Gap of a valence-bond solid of spins 5/2 and 3

An infinite chain repeats the sites A, B, C, of spins 5/2, 5/2, 3. H = Σhᵢ has 2P(4) + P(5) on AB, P(7/2) + P(9/2) + P(11/2) on BC and 2P(7/2) + P(9/2) + P(11/2) on CA, where P(J) projects two neighbours on total spin J. Bound the bulk gap Δ.

All bounds are rounded outwards (lower ones down, upper ones up). The percentage width comes from the printed bounds, as does the percentage after “at least”, which is rounded down.

The ground state Ω has n = 2, 3, 3 spin-½ singlets on AB, BC, CA, which caps J at 3, 5/2, 5/2, and is unique by the AKLT argument. With x = Sᵢ·Sᵢ₊₁:
AB: J = 0, 1, 2, 3, 4, 5 has x = −35/4, −31/4, −23/4, −11/4, 5/4, 25/4
BC: J = 1/2, 3/2, 5/2, 7/2, 9/2, 11/2 has x = −10, −17/2, −6, −5/2, 2, 15/2, so h = (x + 10)(2x + 17)(x + 6)(8x² − 86x + 215)/151200
CA: J = 1/2, 3/2, 5/2, 7/2, 9/2, 11/2 has x = −10, −17/2, −6, −5/2, 2, 15/2, so h = (x + 10)(2x + 17)(x + 6)(56x² − 562x + 1125)/453600

Upper bounds. The single mode ΣuᵢSᵢᶻΩ is orthogonal to Ω. Sᵢᶻ raises a bond's total spin J by at most 1, so the bond costs K|uᵢ − uᵢ₊₁|², with K the product of the top J's probability, the mean squared matrix element and the first penalty. Correlations are ⟨SᵢᶻSⱼᶻ⟩ = (Sᵢ+1)(Sⱼ+1)/3 times −n/(n+2) for each bond between.
bond | J: probability | squared element | K | −n/(n+2)
AB | 0: 1/8, 1: 63/200, 2: 7/20, 3: 21/100 | 3 → 4: 20/21 | 2/5 | −1/2
BC | 1/2: 1/3, 3/2: 32/75, 5/2: 6/25 | 5/2 → 7/2: 10/7 | 12/35 | −3/5
CA | 1/2: 1/3, 3/2: 32/75, 5/2: 6/25 | 5/2 → 7/2: 10/7 | 24/35 | −3/5
For uᵢ = (−1)ⁱ a cell has energy 40/7 and squared norm 5512/123, so Δ ≤ 615/4823. Multiplying uᵢ by 0, 4, 3 on A, B, C changes these to 1028/35 and 31408/123, so Δ ≤ 0.116. Optimizing a plane wave that alters Ω's matrix-product tensors on 1, 2 sites (29, 164 parameters, 0.07 s) gives Δ ≤ 0.115, 0.0792 at a phase per cell of π. On 1 site, waves with Sᶻ = 0, 1, 2 give 0.115, 0.115, 0.349.

On three sites the penalized spins of the two bonds overlap by 6j symbols. The lowest sectors of h₁ + h₂ with several states in which both bonds can be penalized:
sites | total spin | bond spins | overlaps | least nonzero level
ABC | 2 | 4,5 × 7/2,9/2 | [[13√2/42,√22/42], [√33/63,√3/126]] | 28812E⁴ − 144060E³ + 247303E² − 177429E + 45375 = 0, E = 0.6681
ABC | 3 | 4,5 × 7/2,9/2,11/2 | [[4√11/21,19√55/462,√66/154], [2√66/63,5√330/1386,√11/462]] | 0.3136
ABC | 4 | 4,5 × 7/2,9/2,11/2 | [[4/7,25√11/154,√6006/462], [2√26/21,5√286/462,1/√924]] | 0.07363
ABC | 5 | 4,5 × 7/2,9/2,11/2 | [[√26/42,25√154/462,√66/22], [√39/9,5√231/198,1/√99]] | (E − 1)(1764E³ − 8820E² + 12625E − 4719) = 0, E = 0.5847
BCA | 1 | 7/2 × 7/2 | [[2/7]] | 6/7
BCA | 2 | 7/2,9/2 × 7/2,9/2 | [[38/63,4√11/63], [4√11/63,5/126]] | 9604E⁴ − 48020E³ + 78155E² − 50225E + 10494 = 0, E = 0.4102
BCA | 3 | 7/2,9/2,11/2 × 7/2,9/2,11/2 | [[37/63,2√5/9,√6/21], [2√5/9,239/1386,√30/231], [√6/21,√30/231,1/462]] | 0.08243
BCA | 4 | 7/2,9/2,11/2 × 7/2,9/2,11/2 | [[1/21,46√11/231,√6006/231], [46√11/231,191/462,√546/231], [√6006/231,√546/231,1/66]] | 0.5395
CAB | 2 | 7/2,9/2 × 4,5 | [[13√2/42,√33/63], [√22/42,√3/126]] | 0.8954
CAB | 3 | 7/2,9/2,11/2 × 4,5 | [[4√11/21,2√66/63], [19√55/462,5√330/1386], [√66/154,√11/462]] | 0.4202
CAB | 4 | 7/2,9/2,11/2 × 4,5 | [[4/7,2√26/21], [25√11/154,5√286/462], [√6006/462,1/√924]] | 0.09067
CAB | 5 | 7/2,9/2,11/2 × 4,5 | [[√26/42,√39/9], [25√154/462,5√231/198], [√66/22,1/√99]] | 15876E⁴ − 111132E³ + 264273E² − 245853E + 76661 = 0, E = 0.6866
Over all sectors, listed or not, the nonzero levels are at least 0.0736 on ABC; 0.0824 on BCA; 0.0906 on CAB. As H² ≥ Σ(hᵢ + hᵢ₊₁)² − Σhᵢ², and h² is at most its largest weight times h, H² ≥ γH holds with γ, set by AB, equal to 0.0906 + 0.0736 − 2, which is not positive.

Lower bounds. Let εₘ be the least nonzero level of m consecutive terms with open ends. Terms more than 1 apart commute, so their products are ≥ 0, and ‖h‖ ≤ 2. Squaring the block and adding its translates, as Knabe did, then gives Δ ≥ (mεₘ − 2)/(m − 1), which no length below makes positive. More flexibly, a semidefinite program makes Σᵢⱼhᵢhⱼ/(m − |i − j|) − γΣhᵢ/m + Y⊗1 − 1⊗Y ≥ 0 on the block, where Y acts on the excited states of m − 1 terms, within each total spin. Over all translates Y cancels and only distant products are missing, so H² ≥ γH and Δ ≥ γ.
m | largest matrix | εₘ ≥ | its total spin and sites | unknowns in Y | γ | seconds
2 | 6 | 0.0736 | 4, ABC | 8 | fails (≈ −1.2) | 0.05
3 | 28 | 0.0687 | 3/2, ABCA | 195 | fails (≈ −0.14) | 0.4
4 | 141 | 0.0746 | 4, ABCAB | 5154 | 0.0379 | 34

What mattered at m = 4. Each version of that inequality is limited by a worst block state (uncertified), whose products at distance 0, 1, … add up to about the best γ, in units of its energy. With Y = 0 it has 9, 33, 38, 20% of its energy on successive terms, whereas Y forces equal shares, on average over where the block starts.
version | % of its energy in the leading parts of h | products by distance | γ
Y = 0 | BC(7/2): 26, CA(7/2): 25, AB(4): 23, CA(9/2): 12, the rest: 14 | 1.479, −2.002, 0.246, 0.007 | none
no products beyond distance 1 | BC(7/2): 24, AB(4): 22, CA(7/2): 21, CA(9/2): 12, the rest: 21 | 1.435, −1.855 | none
full | BC(7/2): 37, CA(7/2): 21, AB(4): 20, BC(9/2): 8, the rest: 14 | 1.4111, −1.6223, 0.2375, 0.0118 | 0.0379

So 0.0379 ≤ Δ ≤ 0.0792, a width of 52% of the upper bound. The bound from the best explicit u above is too high by at least 46%.